27 particles with the Gaussian core exp(−2r²) in a periodic 2D cell

27 identical classical particles lie in a periodic cell of area 27, which is a √3 : 2 rectangle. They and their images interact by v(r) = exp(−2r²). Enclose e₀, the least value of the energy per particle e.

Bounds, including those on the frustration, are rounded outwards (lower ones down, upper ones up). Gaps come from the printed bounds.

The edges are 4.836, 5.584, and the wave exp(2πik·x) with indices (n₁ n₂) has k² = q/93.531, where q = 4n₁² + 3n₂². Take Ewald's split v = s + w with w = v and s = 0, as this Gaussian is wide, and let a hat denote the Fourier transform. Then e = b + ½ Σ s(r) + ½ Σ m ŵ(k). The first sum is over a particle's partners and images, averaged over particles, and the second over k ≠ 0, with m = |Σ exp(2πik·x)|²/729. The constant is b = [ŵ(0) − w(0)]/2 = 0.285398. Both sums are nonnegative, so e₀ ≥ 0.2853.

A Bravais lattice fits if its reciprocal basis has integer indices with determinant ±27. The best found are:
basis | q | first three r (partners) | ½ Σ m ŵ | e, at most
(4 −3) (1 6) | 91, 112 | 0.986 (2), 1.094 (2), 1.165 (2) | 0.01911 | 0.30451
(2 −5) (5 1) | 91, 103 | 0.986 (2), 1.049 (2), 1.241 (2) | 0.02056 | 0.30596
(3 4) (3 −5) | 84, 111 | 0.948 (2), 1.089 (2), 1.254 (2) | 0.02385 | 0.30925
(1 5) (5 −2) | 79, 112 | 0.919 (2), 1.094 (2), 1.352 (2) | 0.0288 | 0.3142
None of 304 numerical descents beats the first.

Following Delsarte and Yudin, move a function g(x) = Σ g_k cos(2πk·x)/27 from the first sum to the second. Both stay nonnegative if g lies below s summed over images and g_k ≥ −ŵ(k), and the bound rises by [g₀ − g(0)]/2. Linear programs find g, and Taylor bounds on boxes prove the inequality. Gaps are relative to the 0.0191 between b and the upper bound. Unused waves have g_k = 0, so their ½ Σ m ŵ is dropped, which is listed for the best trial on the same scale. The relaxed (dual) optimum can give an unused wave an impossible m ≤ −0.002, and the first with k² < 5.5 is named.
q up to | waves | lower bound | gap | dropped | violated | seconds
31 | 30 | no gain | – | 100% | m(3 2) = −0.013 | 0.05
52 | 50 | no gain | – | 100% | m(3 5) = −0.0053 | 0.05
103 | 92 | 0.2862 | 96% | 32% | m(2 6) = −0.064 | 0.6
208 | 194 | 0.30131 | 17% | under 0.1% | m(4 7) = −0.041 | 0.7
307 | 284 | 0.30172 | 15% | under 0.1% | m(2 10) = −0.13 | 0.6
471 | 428 | 0.30175 | 14% | under 0.1% | m(11 0) = −0.0029 | 0.9
So 0.30175 ≤ e₀ ≤ 0.30451.

Some waves of the best certificate, with m averaged over those related by symmetry (uncertified; 0 means zero within the solvers' tolerance):
indices | number | q | k | ŵ | ŵ + g_k | m, relaxed | m, trial
(0 1) | 2 | 3 | 0.179 | 1.34 | 1.18 | 0 | 0
(1 0) | 2 | 4 | 0.207 | 1.27 | 1.12 | 0 | 0
(1 1) | 4 | 7 | 0.274 | 1.09 | 0.942 | 0 | 0
(4 1) | 4 | 67 | 0.846 | 0.0458 | 0.0165 | 0 | 0
(0 5) | 2 | 75 | 0.895 | 0.0300 | 0.00689 | 0 | 0
(4 2) | 4 | 76 | 0.901 | 0.0285 | 0.00597 | 0 | 0
(1 5) | 4 | 79 | 0.919 | 0.0243 | 0.00406 | 0 | 0
(3 4) | 4 | 84 | 0.948 | 0.0187 | 0.00221 | 0 | 0
(2 5) | 4 | 91 | 0.986 | 0.0129 | 0 | 0.085 | 0
(4 3) | 4 | 91 | 0.986 | 0.0129 | 0 | 0.034 | 0.50
(5 0) | 2 | 100 | 1.034 | 0.00803 | 0 | 0.018 | 0
(5 1) | 4 | 103 | 1.049 | 0.00685 | 0 | 0.22 | 0
(0 6) | 2 | 108 | 1.075 | 0.00527 | 0 | 0.13 | 0
(3 5) | 4 | 111 | 1.089 | 0.00449 | 0 | 0.27 | 0
(1 6) | 4 | 112 | 1.094 | 0.00426 | 0 | 0.29 | 0.50
(4 4) | 4 | 112 | 1.094 | 0.00426 | 0 | 0.28 | 0
(5 2) | 4 | 112 | 1.094 | 0.00426 | 0 | 0.26 | 0
(2 6) | 4 | 124 | 1.151 | 0.00226 | 0.00020 | 0 | 0
(5 3) | 4 | 127 | 1.165 | 0.00193 | 0.00072 | 0 | 0.50
(4 5) | 4 | 139 | 1.219 | 0.00103 | 0.0013 | 0 | 0
Over all waves, and from unrounded values, the trial's ½ Σ (ŵ + g_k) m is 39% of the gap, with 26% from (5 3), and its pairs' s − g is the rest.

The infinite triangular crystal has e = 0.301194. This cell provably frustrates it, by between 0.00055 and 0.0034 per particle.